Young-diagram inequalities for an SU(3) strip with four sites, one triangle and one heptagon per cell

For each n ∈ ℤ, the sites aₙ, bₙ, cₙ and dₙ have three states (colours), P swaps two sites, and

H = Σₙ [P(aₙ, bₙ) + P(aₙ, dₙ) + P(dₙ, aₙ₊₁) + P(bₙ, cₙ) + P(cₙ, cₙ₊₁) + P(dₙ, dₙ₊₁)].

Bound the ground-state energy per cell, e, in exact rationals.

Bounds are rounded outwards (lower ones down, upper ones up), but values after ≈ are rounded to the nearest. The gap and percentages come from the printed bounds.

Averaged over n, let x = ⟨P(aₙ, bₙ)⟩, y = ⟨P(aₙ, dₙ) + P(dₙ, aₙ₊₁)⟩/2, z = ⟨P(bₙ, cₙ)⟩, u = ⟨P(cₙ, cₙ₊₁)⟩ and v = ⟨P(dₙ, dₙ₊₁)⟩, so that e = x + 2y + z + u + v. A block here is two groups of sites, with one coupling inside each and one between them. The sum P(A) of all swaps in a group equals Σ(column − row) over the boxes of its Young diagram, which has at most three rows and is written by row lengths. The swaps across are P(A; B) = P(A ∪ B) − P(A) − P(B), and α⊗β → γ gives the diagrams of A, B and A ∪ B. A block's lowest level, averaged over its images under the lattice's symmetries, is a linear inequality on the means, and a linear program combines these.

Single bonds give x ≥ −1, y ≥ −1, z ≥ −1, u ≥ −1 and v ≥ −1, so e ≥ −1 − 2 − 1 − 1 − 1 = −6. Such blocks of three gain nothing in x, y, z, u and v alone.

Blocks of four sites:
- P(d₁, b₂, d₂; a₂) is least for [21]⊗[1] → [211], at −2 − 0 = −2, so x + 2y ≥ −2 (the last optimum had −3).
- P(d₁, a₂, d₃; d₂) is least for [21]⊗[1] → [211], at −2 − 0 = −2, so y + 2v ≥ −2 (was −3).
- P(c₁, b₂, c₃; c₂) is least for [21]⊗[1] → [211], at −2 − 0 = −2, so z + 2u ≥ −2 (was −3).
Then e = (1/4)x + (3/4)(x + 2y) + (1/2)(y + 2v) + (1/2)z + (1/2)(z + 2u) ≥ −1/4 − 3/2 − 1 − 1/2 − 1 = −17/4 = −4.25. An optimal point is x = −1, y = −1/2, z = −1, u = −1/2, v = −3/4.

Blocks of five sites:
- P(d₁, a₂, a₃, d₃; d₂) is least for [22]⊗[1] → [221], at −2 − 0 = −2, tied with [31]⊗[1] → [311], so y + v ≥ −1 (was −5/4).
Then e = (1/2)x + (1/2)(x + 2y) + (y + v) + (1/2)z + (1/2)(z + 2u) ≥ −1/2 − 1 − 1 − 1/2 − 1 = −4. An optimal point is x = −1, y = −1/2, z = −1, u = −1/2, v = −1/2. Such blocks of six gain nothing in x, y, z, u and v alone.

Bring in the uncoupled p = ⟨P(aₙ, cₙ)⟩, which must cancel in the end:
- P(d₁, b₂, c₂, d₂; a₂) is least for [22]⊗[1] → [221], at −2 − 0 = −2, tied with [31]⊗[1] → [311], so x + 2y + p ≥ −2.
- 2P(a₁, c₁; b₁) − P(a₁, c₁) is least for [11]⊗[1] → [111], at 2(−3 + 1) − (−1) = −3, tied with [2]⊗[1] → [21], so 2x + 2z − p ≥ −3.
Then e = (1/4)(x + 2y) + (1/4)(x + 2y + p) + (1/4)(2x + 2z − p) + (y + v) + (1/2)(z + 2u) ≥ −1/2 − 1/2 − 3/4 − 1 − 1 = −15/4 = −3.75. An optimal point is x = −1, y = −1/2, z = −1/2, u = −3/4, v = −1/2, p = 0.

All two-group blocks of up to six among nine consecutive sites (ordered a₁, b₁, c₁, d₁, a₂, …), with 23 unknowns, give e ≥ −3.7261 from 17 inequalities, a separate certificate that is not printed. The uncoupled p was picked with hindsight, by trying subsets of the means in this program's certificate.

From above, take products of antisymmetrized blocks. A swap is −1 inside one, and between blocks its mean is the chance of equal colours. Periods of 1, 2 and 3 cells were searched.
- Single sites, repeated every two cells: give colour 1 to a₁, c₁, a₂, colour 2 to b₁, d₁, b₂ and colour 3 to c₂, d₂. Then x = 0, y = 0, z = 0, u = 0 and v = 0, so e ≤ 0.
- Pairs, repeated every three cells: antisymmetrize b₁c₁ in colours {1, 2}, a₂d₂ in colours {1, 3}, b₂c₂ in colours {2, 3}, b₃c₃ in colours {1, 3} and d₃a₄ in colours {1, 3}; give colour 2 to d₁, a₃. Then x = (2×1/4 + 0)/3 = 1/6, y = (4×0 − 2×1)/6 = −1/3, z = −1, u = 1/4 and v = (2×0 + 1/2)/3 = 1/6, so e ≤ −13/12 ≈ −1.0833.
- Up to three sites, repeated every two cells: antisymmetrize a₁b₁c₁ in a singlet, d₁a₂d₂ in a singlet and b₂c₂ in colours {1, 2}. Then x = (−1 + 1/3)/2 = −1/3, y = (−2×1 + 2×1/3)/4 = −1/3, z = −1, u = 1/3 and v = (−1 + 1/3)/2 = −1/3, so e ≤ −2.

Numerically, weighted clusters of 9 sites certify e ≥ −3.517 (0.4 s for the best cluster tried), and a matrix-product state of bond dimension 32 certifies e ≤ −2.800 (6 s). The gap between the rational bounds −3.7261 (from all two-group blocks) and −2 is 1.73, about 36% of the best upper bound's depth below the infinite-temperature energy of 2.

The matrix-product state has x = −0.493, y = −0.456, z = −0.739, u = −0.308, v = −0.349 and p = 0.143 (uncertified).

With coupling J on the v bonds, e = x + 2y + z + u + Jv. Leaving out the uncoupled pairs, the inequalities above give:

J | optimal x, y, z, u, v | e ≥
0 to 2 | −1, −1/2, −1, −1/2, −1/2 | −7/2 − (1/2)J
2 to 4 | −1, 0, −1, −1/2, −1 | −5/2 − J